Two-electron density-matrix bounds for H₃GeCH₂ with Ge–C at 3.3 Å, (7e, 7o)

The model geometry is Cs, with these bond lengths in Å: Ge–C 1.92; C–H1, C–H2 1.09; Ge–H3 1.54; Ge–H4, Ge–H5 1.54. Angles: H3–Ge–C 111°, H4–Ge–C 110°, H1–C–Ge 122°. Dihedrals: H3–Ge–C–H1 −89°, H4–Ge–C–H1 31°, H5–Ge–C–H1 151°. From there Ge–C is set to 3.3 Å, the pieces moving rigidly. H is the Coulomb Hamiltonian of 7 electrons in the 7 natural orbitals of a ²A′ CASSCF/cc-pVDZ solution, with 18 inner orbitals (13 a′, 5 a″) kept full. This finite model is defined by its integrals in double precision, and its lower bounds say nothing about the continuum.

Orbitals (Cs labels; main atomic weights):
1 (a′): σ(C–H); C 2s 49%, H1/H2 1s 42%
2 (a″): σ(C–H); C 2p 54%, H1/H2 1s 45%
3 (a′): σ(Ge–C); C 2p 41%, Ge 4p 37%
4 (a′): C 2p
5 (a′): σ*(Ge–C); Ge 4p 40%, C 2p 34%
6 (a′): σ*(C–H); H1/H2 1s 54%, C 2s 28%
7 (a″): σ*(C–H); H1/H2 1s 55%, C 2p 42%

The determinant Φ with occupations |2221000⟩ and unpaired spins up lies at −2115.8848 hartree. E is H's lowest doublet eigenvalue, in millihartree (mEh) from there, and −E will be called the correlation energy. How closely does each positivity condition bound E, and what does it forbid?

Energy bounds are rounded outwards (lower ones down, upper ones up). The gaps and percentages that follow come from the printed numbers, and are rounded down where marked ≥.

⟨H⟩ is linear in the one- and two-electron density matrices (the moments), so its minimum under conditions that every state obeys is a lower bound, here certified in interval arithmetic. The minimizing moments are called the optimum. With annihilators a, occupations n = a†a and their total N, ⟨B†B⟩ ≥ 0 for any linear combination B of monomials aa (D), a†a† (Q) or a†a (G). For aaa (T1) or a†aa (T2), the three-electron terms cancel in ⟨B†B + BB†⟩ ≥ 0. With S_z = S = 1/2, the sum rules are ⟨X(N↑ − 4)⟩ = ⟨X(N↓ − 3)⟩ = ⟨XS₊⟩ = 0 for X = 1 or a†a. They fix 6 ↑↑, 12 ↑↓ and 3 ↓↓ electron pairs, and 3, 12 and 6 hole pairs. The 923 distinct moments fill blocks of these sizes.
operators | A′ | A″
D, Q, ΔS_z = 0 | 29 | 20
D, Q, ΔS_z = ±1 | 11 | 10
G, ΔS_z = 0 | 58 | 40
G, ΔS_z = ±1 | 29 | 20
T1, ΔS_z = ±1/2 | 75 | 72
T1, ΔS_z = ±3/2 | 15 | 20
T2, ΔS_z = ±1/2 | 260 | 230
T2, ΔS_z = ±3/2 | 75 | 72

H couples Φ by V = 146 mEh to a function with occupations |2201200⟩ that lies Δ = 255 above it, so those two alone reach about Δ/2 − √(V² + Δ²/4) = −66. Full CI (404 ²A′ functions) gives a state Ψ with the leading weights |2221000⟩ 0.719, |2201200⟩ 0.147, |2211100⟩ 0.108, |1121011⟩ 0.0044, |2021002⟩ 0.0031, |1221010⟩ 0.0026 and occupations 1.981, 1.974, 1.585, 1.000, 0.416, 0.022, 0.022. Ψ proves E ≤ −121.259 and is numerically exact, so a lower bound's gap to that is its own slack. Among cheaper upper bounds, CISD (89 functions) gives −110.6, CISDT (239 functions) gives −115.4 and CISDTQ (361 functions) gives −121.148, with excitations counted by orbital occupations.

In the ladder, Pauli caps each spin orbital at one electron. An eigenvalue is the least value of a condition's mean square over B with coefficients of norm 1, and the last column has those below −10⁻⁵ of the next two conditions, at each optimum.
conditions | E ≥ | gap | gap over −E | seconds | eigenvalues
D | −2853 | 2731.741 | 2253% | 0.3 | Q −2.4, G −8.6
D+Pauli | −1704 | 1582.741 | 1305% | 0.4 | Q −1.0, G −3.6
DQ | −307.4 | 186.141 | 154% | 0.3 | G −0.80, T1 −0.26
DG | −139.02 | 17.761 | 15% | 0.5 | Q −0.057, T1 −0.058
DQG | −133.89 | 12.631 | 10% | 0.6 | T1 −0.010, T2 −0.015
DQG+T1 | −124.17 | 2.911 | 2.4% | 1.1 | T2 −0.0024
DQG+T2 | −121.509 | 0.250 | 0.21% | 6.6 | T1 −0.00003
DQG+T1+T2 | −121.507 | 0.248 | 0.20% | 8.2 | –

D alone lets orbital 2 [σ(C–H)] hold 3.37 electrons, and Pauli closes 42% of the D gap.

The D+Pauli optimum violates Q, for example on orbitals 1, 2 [σ(C–H)]. Take B₁ = a†₂↑a†₂↓ and B₂ = a†₁↑a†₁↓.
rounded mean of | Ψ | D+Pauli
B₁†B₁ = (1−n₂↑)(1−n₂↓) = 1 − n₂↑ − n₂↓ + n₂↑n₂↓ | 0.007 | 0.732
B₂†B₂ = (1−n₁↑)(1−n₁↓) = 1 − n₁↑ − n₁↓ + n₁↑n₁↓ | 0.003 | 0.155
B₁†B₂ = a₂↓a₂↑a†₁↑a†₁↓ = a†₁↑a†₁↓a₂↓a₂↑ | 0.004 | −1.404
In the last column the cross term's size exceeds the Cauchy–Schwarz limit √(0.732×0.155) = 0.337. For B = B₁ + B₂, ⟨B†B⟩ = 0.732 + 0.155 − 2×1.404 = −1.921, against 0.018 in Ψ. In all, Q closes 88% of the D+Pauli gap. Imposing this 2×2 block alone gives E ≥ −1471, or 17% of the gain from Q. All of Q on these 2 orbitals gives E ≥ −1235, or 34% of that gain.

The DQ optimum violates G, for example on orbitals 5 [σ*(Ge–C)] and 6 [σ*(C–H)]. For B = a†₅↑a₆↓, B†B = (1−n₅↑)n₆↓ = n₆↓ − n₅↑n₆↓ has the mean 0.007 in Ψ, but −0.048 in that optimum. In all, G closes 93% of the DQ gap. Imposing this inequality alone gives E ≥ −306.7, or 0.4% of the gain from G. All of G on these 2 orbitals gives E ≥ −306.6, or 0.5% of that gain.

The DG optimum violates Q, for example on orbitals 2 [σ(C–H)] and 4 [C 2p]. Take B₁ = a†₂↑a†₂↓ and B₂ = a†₄↑a†₄↓.
rounded mean of | Ψ | DG
B₁†B₁ = (1−n₂↑)(1−n₂↓) = 1 − n₂↑ − n₂↓ + n₂↑n₂↓ | 0.007 | 0.011
B₂†B₂ = (1−n₄↑)(1−n₄↓) = 1 − n₄↑ − n₄↓ + n₄↑n₄↓ | 0.000 | 0.005
B₁†B₂ = a₂↓a₂↑a†₄↑a†₄↓ = a†₄↑a†₄↓a₂↓a₂↑ | 0.000 | −0.026
In the last column the cross term's size exceeds the Cauchy–Schwarz limit √(0.011×0.005) = 0.007. For B = B₁ + B₂, ⟨B†B⟩ = 0.011 + 0.005 − 2×0.026 = −0.036, against 0.007 in Ψ. In all, Q closes 29% of the DG gap. Imposing this 2×2 block alone gives E ≥ −138.65, or 7.2% of the gain from Q. All of Q on these 2 orbitals gives E ≥ −138.65, or 7.2% of that gain.

The DQG optimum violates T1, for example on orbitals 2 [σ(C–H)] and 6, 7 [σ*(C–H)]. Take B₁ = a₇↑a₆↓a₆↑ and B₂ = a₇↑a₂↓a₂↑ (braces are anticommutators).
rounded mean of | Ψ | DQG
{B₁†, B₁} = n₆↑n₆↓n₇↑ + (1−n₆↑)(1−n₆↓)(1−n₇↑) = 1 − n₆↑ − n₆↓ − n₇↑ + n₆↑n₆↓ + n₆↑n₇↑ + n₆↓n₇↑ | 0.9756 | 0.9832
{B₂†, B₂} = n₂↑n₂↓n₇↑ + (1−n₂↑)(1−n₂↓)(1−n₇↑) | 0.0032 | 0.0006
{B₁†, B₂} = [n₇↑ + (1−n₇↑)]a†₆↑a†₆↓a₂↓a₂↑ = a†₆↑a†₆↓a₂↓a₂↑ | −0.0448 | −0.0623
In the last column the cross term's size exceeds the Cauchy–Schwarz limit √(0.9832×0.0006) = 0.0243. For B = B₁ + 10B₂, ⟨B†B + BB†⟩ = 0.9832 + 100×0.0006 − 20×0.0623 = −0.2028, against 0.3996 in Ψ. In all, T1 closes 77% of the DQG gap. Imposing this 2×2 block alone gives E ≥ −133.66, or 2.4% of the gain from T1. All of T1 on these 3 orbitals gives E ≥ −133.64, or 2.6% of that gain.

The DQG optimum violates T2, for example on orbitals 1, 2 [σ(C–H)] and 6 [σ*(C–H)]. Take B₁ = a†₆↓a₂↓a₁↓ and B₂ = a†₂↑a₆↑a₁↓.
rounded mean of | Ψ | DQG
{B₁†, B₁} = n₁↓n₂↓(1−n₆↓) + (1−n₁↓)(1−n₂↓)n₆↓ = n₆↓ + n₁↓n₂↓ − n₁↓n₆↓ − n₂↓n₆↓ | 0.976 | 0.984
{B₂†, B₂} = n₁↓(1−n₂↑)n₆↑ + (1−n₁↓)n₂↑(1−n₆↑) | 0.004 | 0.000
{B₁†, B₂} = [n₁↓ + (1−n₁↓)]a†₂↑a†₂↓a₆↓a₆↑ = a†₂↑a†₂↓a₆↓a₆↑ | −0.045 | −0.062
In the last column B₂ has a mean square of about zero, which by Cauchy–Schwarz leaves no room for such a cross term. For B = B₁ + 10B₂, ⟨B†B + BB†⟩ = 0.984 + 100×0.000 − 20×0.062 = −0.256, against 0.476 in Ψ. In all, T2 closes 98% of the DQG gap. Imposing this 2×2 block alone gives E ≥ −133.65, or 1.9% of the gain from T2. All of T2 on these 3 orbitals gives E ≥ −133.42, or 3.8% of that gain.

T2 closes 91% of the DQG+T1 gap. Its eigenvalue −0.0024 at that optimum belongs to B = 0.54 a†₁↑a₄↑a₁↓ − 0.35 n₄↑a₄↓ + 0.29 n₁↑a₄↓ + 0.24 a†₁↑a₄↑a₃↓ − 0.19 a†₆↓a₄↓a₃↓ + …

The optima's moments, here and above, are uncertified. In this selection, n with no arrow counts both spins, and S is an orbital's spin.
rounded mean of | Ψ | DQG+T1+T2 | DQG+T1 | DQG | DQ
n₁ | 1.981 | 1.981 | 1.980 | 1.973 | 1.850
n₂ | 1.974 | 1.974 | 1.970 | 1.968 | 1.826
n₃ | 1.585 | 1.585 | 1.585 | 1.583 | 1.405
n₄ | 1.000 | 1.000 | 1.000 | 0.998 | 0.933
n₅ | 0.416 | 0.416 | 0.419 | 0.423 | 0.693
n₆ | 0.022 | 0.022 | 0.024 | 0.028 | 0.152
n₇ | 0.022 | 0.022 | 0.022 | 0.027 | 0.142
a†₅↑a†₅↓a₃↓a₃↑ | −0.332 | −0.332 | −0.331 | −0.329 | −0.224
a†₇↑a†₇↓a₂↓a₂↑ | −0.066 | −0.066 | −0.069 | −0.070 | −0.200
a†₆↑a†₆↓a₁↓a₁↑ | −0.050 | −0.050 | −0.052 | −0.066 | −0.131
S₄·S₅ | −0.055 | −0.055 | −0.054 | −0.059 | −0.034
S₃·S₄ | −0.055 | −0.055 | −0.055 | −0.058 | −0.038

So −121.507 ≤ E ≤ −121.259. CISD provably holds at least 110.6/133.89 ≥ 82.6% of the correlation energy by DQG, and 110.6/121.507 ≥ 91.0% by DQG+T1+T2.